Bounds on the lowest ²E₁′ and ⁴A₂′ levels of three electrons on six charges 1/2 (centred pentagon, R = 3 bohr)

Three electrons move in the continuum around fixed point charges: X(2), X(3), X(4), X(5) and X(6) go round a regular pentagon, at a distance R from X(1) at its centre, where R = 3. In atomic units Ĥ = h₁ + h₂ + h₃ + 1/r₁₂ + 1/r₁₃ + 1/r₂₃, with h = −∇²/2 − (1/2)/r_X(1) − (1/2)/r_X(2) − (1/2)/r_X(3) − (1/2)/r_X(4) − (1/2)/r_X(5) − (1/2)/r_X(6). Energies omit the Coulomb energy among the centres, 5·(1/4)/3 + 5·(1/4)/3.527 + 5·(1/4)/5.706 ≈ 0.990. The point group is D5h, with X(1) at (0, 0, 0) and X(2) at (3.00, 0, 0) and the others placed by symmetry. In each of the sectors ²E₁′ (transforming like x) and ⁴A₂′, the levels are E₀ ≤ E₁ ≤ …, with each multiplet counted once. Enclose E₀.

Bounds are rounded outwards (lower ones and ρ down, upper ones up). Percentage gaps come from the printed numbers.

The states of h below −0.211 are counted by the eigenvalues above 1 of its Birman–Schwinger kernel. Expanding that in 1224 Sturmians, with a bound on the rest, shows that eigenvalue number 29 is at most 0.968, so there are only 28: 5×a₁′ + 4×e₁′ + 3×a₂″ + 3×e₂′ + 2×e₁″ + e₂″. Gaussian orbitals |i⟩ approximate those, and 2×e₂′ + 2×a₁′ + e₁″ + e₁′ more allow for correlation. Bounds on their residuals prove h ≥ Σ eᵢ|i⟩⟨i| − 0.211(1 − P), where P projects on all 38. These are the main ones used below, with their radius about the centre of charge, their mean inverse distance from each kind of centre (which shows where they sit) and their e:

orbital | √⟨r²⟩ | ⟨1/r_X(1)⟩ | ⟨1/r_X(2)⟩ | e
1a₁′ | 2.40 | 0.63 | 0.34 | −0.9322
1e₁′ | 3.36 | 0.36 | 0.34 | −0.7125
1a₂″ | 3.67 | 0.34 | 0.25 | −0.5559
2a₁′ | 4.17 | 0.46 | 0.28 | −0.5314
1e₂′ | 4.1 | 0.28 | 0.31 | −0.5178
1e₁″ | 5.0 | 0.24 | 0.22 | −0.3993
2e₁′ | 6.4 | 0.21 | 0.19 | −0.3586

Without repulsion a configuration has its bare energy, the sum of its e. Bazley's projection restores part of the repulsion: by Cauchy–Schwarz, 1/r₁₂ is at least the operator that is (Q r₁₂ Q)⁻¹ on a set Q of orbital pairs and 0 elsewhere. One use of it is to split Ĥ into pairs, as half the sum of hᵢ + hⱼ + 2/rᵢⱼ. Each term is then above −1.196 (³E₁′) as a triplet and −1.267 (¹A₁′) as a singlet. That gives (3/4)(−1.196 − 1.267) ≥ −1.848 for doublets, which have on average 3/2 pairs of each kind, and (3/2)(−1.196) ≥ −1.794 for quartets, whose three pairs are all triplets. With the three projected repulsions kept together, a state with an electron outside P is only known to lie above the other two electrons' bound plus that electron's −0.211. That is a ceiling on the bounds, at −1.525 − 0.211 = −1.736 for doublets and −1.406 − 0.211 = −1.617 for quartets. With all pairs in Q, the sectors with the lowest bounds are:

sector | lowest configuration | bare | configurations | E₀ ≥
²E₁′ | (1a₁′)² 1e₁′ | −0.9322 − 0.9322 − 0.7125 = −2.5769 | 1965 | −1.748
²A₂″ | (1a₁′)² 1a₂″ | −0.9322 − 0.9322 − 0.5559 = −2.4203 | 927 | ceiling
²A₁′ | (1a₁′)² 2a₁′ | −0.9322 − 0.9322 − 0.5314 = −2.3958 | 1075 | ceiling
²E₂′ | (1a₁′)² 1e₂′ | −0.9322 − 0.9322 − 0.5178 = −2.3822 | 1957 | ceiling
²A₂′ | 1a₁′ (1e₁′)² | −0.9322 − 0.7125 − 0.7125 = −2.3572 | 900 | ceiling
⁴A₂′ | 1a₁′ (1e₁′)² | −0.9322 − 0.7125 − 0.7125 = −2.3572 | 464 | −1.668
⁴E₁″ | 1a₁′ 1e₁′ 1a₂″ | −0.9322 − 0.7125 − 0.5559 = −2.2006 | 806 | ceiling
⁴E₁′ | 1a₁′ 1e₁′ 2a₁′ | −0.9322 − 0.7125 − 0.5314 = −2.1761 | 884 | ceiling
⁴E₂′ | 1a₁′ 1e₁′ 1e₂′ | −0.9322 − 0.7125 − 0.5178 = −2.1625 | 878 | ceiling
⁴A₂″ | 1a₁′ 1e₁′ 1e₁″ | −0.9322 − 0.7125 − 0.3993 = −2.0440 | 416 | ceiling

The next bare energies in ²E₁′ are (1a₁′)² 2e₁′ at −2.2230, 1a₁′ 1e₁′ 2a₁′ at −2.1761 and 1a₁′ 1e₁′ 1e₂′ at −2.1625. The next bare energies in ⁴A₂′ are 1a₁′ 1e₁′ 2e₁′ at −2.0033, 1a₁′ (1e₂′)² at −1.9678 and (1e₁′)² 2a₁′ at −1.9564. With Q limited to pairs of the lowest orbitals (52 s in all), the ceiling and the first two levels' bounds are:

orbitals | ²E₁′ ceiling | E₀ ≥ | E₁ ≥ | ⁴A₂′ ceiling | E₀ ≥ | E₁ ≥
3 | −1.748 | −1.968 | −1.949 | −1.700 | −1.968 | −1.776
4 | −1.746 | −1.968 | −1.949 | −1.675 | −1.968 | −1.776
5 | −1.741 | −1.968 | −1.931 | −1.662 | −1.968 | −1.772
9 | −1.741 | −1.889 | −1.805 | −1.622 | −1.770 | −1.676
14 | −1.740 | −1.794 | −1.756 | −1.620 | −1.674 | −1.674
20 | −1.739 | −1.793 | −1.755 | −1.619 | −1.673 | −1.673
28 | −1.738 | −1.754 | ceiling | −1.619 | −1.672 | ceiling
33 | −1.737 | −1.752 | ceiling | −1.618 | −1.670 | ceiling
38 | −1.736 | −1.748 | ceiling | −1.617 | −1.668 | ceiling

For a normalized ψ of K symmetrized correlated Gaussians, λ = ⟨Ĥ⟩ is an upper bound and r = (Ĥ − λ)ψ is the residual. If λ < ρ ≤ E₁, then (Ĥ − E₀)(Ĥ − ρ) ≥ 0, which gives Temple's E₀ ≥ λ − ‖r‖²/(ρ − λ). Even with half its kinetic energy, h is certified to stay above −1.11. So with T the electrons' kinetic energy and any s > 0, Ĥ + c ≥ (T + s)/2 for c = 3.33 + s/2. Dividing the product by Ĥ + c discounts the residual's short wavelengths, and gives the weighted bound E₀ ≥ λ − μ(ρ + c)/(ρ − λ) for a certified μ ≥ 2⟨r|(T + s)⁻¹|r⟩. Both norms are rounded up far enough to cover the rounding of λ.

²E₁′ has ρ = −1.736, s = 0.5 and c = 3.58:

K | λ | ‖r‖² | μ | Temple's bound | weighted bound | seconds
1 | −1.672 | 0.158 | 0.108 | no bound | no bound | 0.2
2 | −1.699 | 0.137 | 0.0723 | no bound | no bound | 0.4
4 | −1.716 | 0.106 | 0.0385 | no bound | no bound | 0.9
8 | −1.729 | 0.0694 | 0.0182 | no bound | no bound | 2.8
16 | −1.735 | 0.0519 | 0.00786 | no bound | no bound | 8.6
32 | −1.737 | 0.0311 | 0.00338 | −32.9 | −7.970 | 36
64 | −1.7389 | 0.0205 | 0.00117 | −8.81 | −2.4829 | 130

In the last row ρ − λ = 0.0029, so the weighted bound subtracts 0.00117·1.844/0.0029 ≤ 0.7440.

⁴A₂′ has ρ = −1.617, s = 0.5 and c = 3.58:

K | λ | ‖r‖² | μ | Temple's bound | weighted bound | seconds
1 | −1.628 | 0.118 | 0.0590 | −12.4 | −12.157 | 0.2
2 | −1.647 | 0.0937 | 0.0296 | −4.78 | −3.584 | 0.4
4 | −1.656 | 0.0647 | 0.0145 | −3.32 | −2.386 | 1.1
8 | −1.6609 | 0.0519 | 0.00616 | −2.85 | −1.9364 | 3.0
16 | −1.6631 | 0.0293 | 0.00209 | −2.299 | −1.7521 | 8.0
32 | −1.6638 | 0.0154 | 0.000594 | −1.993 | −1.6888 | 33
64 | −1.66399 | 0.00951 | 0.000170 | −1.867 | −1.67110 | 120

In the last row ρ − λ = 0.04699, so the weighted bound subtracts 0.000170·1.963/0.04699 ≤ 0.00711.

Here are the lower bounds together. In brackets is each one's gap to the best upper bound, relative to the ionization energy (the ion's ground energy, from a separate trial function, less this level's upper bound: −1.519 + 1.738 = 0.219 for ²E₁′) and the mean electron repulsion (0.621 for ⁴A₂′).

method | ²E₁′ | ⁴A₂′
bare | −2.5769 (383%) | −2.3572 (112%)
pairs | −1.848 (50%) | −1.794 (21%)
Bazley, 38 orbitals | −1.748 (4.2%) | −1.668 (0.65%)
Temple | −8.81 (3229%) | −1.867 (33%)
weighted | −2.4829 (340%) | −1.67110 (1.1%)
E₀ ∈ | [−1.748, −1.7389] | [−1.668, −1.66399]

⁴A₂′ − ²E₁′ is in [0.0709, 0.08401], and the first row whose bound on ⁴A₂′ proves that order is "Bazley, 38 orbitals". Adding at most 0.991 for the centres puts ²E₁′ below −0.747, at least 0.372 below separated centres with one 1s electron on a charge 1/2, one 1s electron on another charge 1/2 and one 1s electron on another charge 1/2 (−1/8 − 1/8 − 1/8 = −0.375), which is not the only way to break up. Adding at most 0.991 for the centres puts ⁴A₂′ below −0.672, at least 0.297 below separated centres with one 1s electron on a charge 1/2, one 1s electron on another charge 1/2 and one 1s electron on another charge 1/2. The lowest doublet is ²E₁′, as the same methods give at least −1.736 in every other sector. The lowest quartet is ⁴A₂′, as the same methods give at least −1.617 in every other sector. The last trial functions have these means, which are not bounds (Σ runs over the electrons or their pairs, and equivalent centres are averaged):

state | kinetic energy | r₁₂ | Σ1/rᵢⱼ | Σ1/r_X(1) | Σ1/r_X(2)
²E₁′ | 0.554 | 5.08 | 0.701 | 1.234 | 0.951
⁴A₂′ | 0.651 | 5.43 | 0.621 | 1.107 | 0.953